The order of the low levels of He₂H₂⁴⁺ (60° rhombus, R = 1.5 bohr)

Two electrons move in the continuum around fixed nuclei: H(1), He(1), H(2) and He(2) go round a rhombus of side R, whose angle at H(1) is 60°, where R = 1.5. In atomic units Ĥ = h₁ + h₂ + 1/r₁₂, with h = −∇²/2 − 1/r_H(1) − 2/r_He(1) − 1/r_H(2) − 2/r_He(2). Energies omit the nuclear repulsion, 4·2/1.5 + 4/1.5 + 1/2.598 ≈ 8.385. The point group is D2h, with H(1) at (1.30, 0, 0), He(1) at (0, 0.75, 0), H(2) at (−1.30, 0, 0) and He(2) at (0, −0.75, 0). Levels are numbered 1¹Ag, 2¹Ag, … in each sector. How much of their order can be proved?

Bounds are rounded outwards (lower ones down, upper ones up). Gaps come from the printed numbers.

The states of h below −0.84 are counted by the eigenvalues above 1 of its Birman–Schwinger kernel. Expanding that in 2024 Sturmians, with a bound on the rest, shows that eigenvalue number 30 is at most 0.972, so there are only 29: 7×ag + 5×b₂u + 5×b₃u + 5×b₁u + 2×b₁g + 2×b₃g + 2×b₂g + au. Gaussian orbitals |i⟩ approximate those, and 3×ag + b₃u + b₁g + b₂g + b₃g + b₂u more allow for correlation. Bounds on their residuals prove h ≥ Σ eᵢ|i⟩⟨i| − 0.84(1 − P), where P projects on all 37. These are the main ones used below, with their radius about the centre of charge, their mean inverse distance from each kind of centre (which shows where they sit) and their e:

orbital | √⟨r²⟩ | ⟨1/r_H(1)⟩ | ⟨1/r_He(1)⟩ | e
1ag | 0.942 | 0.73 | 1.37 | −5.078
1b₂u | 1.12 | 0.64 | 1.47 | −4.079
1b₃u | 1.46 | 0.96 | 0.73 | −3.236
1b₁u | 1.54 | 0.59 | 0.73 | −2.676
2ag | 1.8 | 0.89 | 0.74 | −2.538
3ag | 2.0 | 0.52 | 0.67 | −2.129
1b₁g | 2.0 | 0.57 | 0.60 | −1.939
2b₂u | 2.5 | 0.42 | 0.59 | −1.798

Without repulsion a configuration has its bare energy, the sum of its e. A state with an electron outside P is only known to lie above −5.078 − 0.84 = −5.918, a ceiling on every bound from these orbitals. Bazley's projection restores part of the repulsion: by Cauchy–Schwarz, 1/r₁₂ is at least the operator that is (Q r₁₂ Q)⁻¹ on a set Q of configurations and 0 elsewhere, so that replacement lowers every level. Here Q holds all 1369 products, and the true Ĥ in the same space gives upper bounds (24 s). Each gap is relative to the level's distance below the one-electron ion at −5.077.

level | leading configuration (uncertified) | its bare energy | lower | upper | gap
1¹Ag | (1ag)² 96% | −5.078 − 5.078 = −10.156 | −9.221 | −9.172 | 1.2%
1³B₂u | 1ag 1b₂u over 99% | −5.078 − 4.079 = −9.157 | −8.505 | −8.490 | 0.44%
1¹B₂u | 1ag 1b₂u 96% | −5.078 − 4.079 = −9.157 | −8.028 | −7.927 | 3.5%
1³B₃u | 1ag 1b₃u 99% | −5.078 − 3.236 = −8.314 | −7.699 | −7.682 | 0.65%
1¹B₃u | 1ag 1b₃u 97% | −5.078 − 3.236 = −8.314 | −7.564 | −7.515 | 2.0%
2¹Ag | (1b₂u)² 74% | −4.079 − 4.079 = −8.158 | −7.308 | −7.261 | 2.2%
1³B₁u | 1ag 1b₁u 98% | −5.078 − 2.676 = −7.754 | −7.152 | −7.128 | 1.2%
1¹B₁u | 1ag 1b₁u 95% | −5.078 − 2.676 = −7.754 | −7.059 | −7.005 | 2.8%
1³Ag | 1ag 2ag 97% | −5.078 − 2.538 = −7.616 | −7.052 | −7.033 | 0.97%
3¹Ag | 1ag 2ag 71% | −5.078 − 2.538 = −7.616 | −6.943 | −6.876 | 3.7%
1¹B₁g | 1b₂u 1b₃u 78% | −4.079 − 3.236 = −7.315 | −6.718 | −6.700 | 1.1%
1³B₁g | 1b₂u 1b₃u 95% | −4.079 − 3.236 = −7.315 | −6.700 | −6.680 | 1.2%
2³Ag | 1ag 3ag 94% | −5.078 − 2.129 = −7.207 | −6.683 | −6.663 | 1.3%
4¹Ag | 1ag 3ag 83% | −5.078 − 2.129 = −7.207 | −6.618 | −6.575 | 2.9%
2³B₁g | 1ag 1b₁g 93% | −5.078 − 1.939 = −7.017 | −6.496 | −6.478 | 1.3%
2³B₂u | 1ag 2b₂u 96% | −5.078 − 1.798 = −6.876 | −6.444 | −6.433 | 0.81%

The same calculation puts every other level at −6.432 or above, so exactly 8·1 + 8·3 = 32 states lie lower, counting each level's spin and spatial degeneracy. The proved order is 1¹Ag < 1³B₂u < 1¹B₂u < 1³B₃u < 1¹B₃u < 2¹Ag < 1³B₁u < {1¹B₁u, 1³Ag} < 3¹Ag < {1¹B₁g, 1³B₁g, 2³Ag} < 4¹Ag < 2³B₁g < 2³B₂u, with chains of overlapping enclosures in braces. Within braces, 1¹B₁g lies below 2³Ag.

Separate Temple–Lehmann bounds with correlated Gaussians narrow 1¹Ag to [−9.17779565, −9.17779023], 1³B₂u to [−8.49181548, −8.49181127], 1¹B₂u to [−7.9398297, −7.9398168], 2¹Ag to [−7.26632, −7.26562], 3¹Ag to [−6.8886, −6.8869] and 4¹Ag to [−6.5877, −6.5840].

Where one configuration makes up at least half of both a triplet and a singlet of the same symmetry, the best of these enclosures test Hund's rule. The means are those of the pure configuration in each spin:

configuration | levels | ⟨r₁₂⟩ | ⟨1/r₁₂⟩ | singlet − triplet | lower level
1ag 1b₂u | 1³B₂u, 1¹B₂u | 1.66, 1.00 | 0.678, 1.34 | [0.55198157, 0.55199868] | triplet
1ag 1b₃u | 1³B₃u, 1¹B₃u | 1.76, 1.47 | 0.649, 0.858 | [0.118, 0.184] | triplet
1ag 1b₁u | 1³B₁u, 1¹B₁u | 1.78, 1.57 | 0.649, 0.814 | [0.069, 0.147] | triplet
1ag 2ag | 1³Ag, 3¹Ag | 1.89, 1.84 | 0.604, 0.723 | [0.1444, 0.1651] | triplet
1b₂u 1b₃u | 1³B₁g, 1¹B₁g | 1.74, 1.71 | 0.659, 0.718 | [−0.038, 0.000] | undecided
1ag 3ag | 2³Ag, 4¹Ag | 2.09, 2.03 | 0.573, 0.699 | [0.0753, 0.0990] | triplet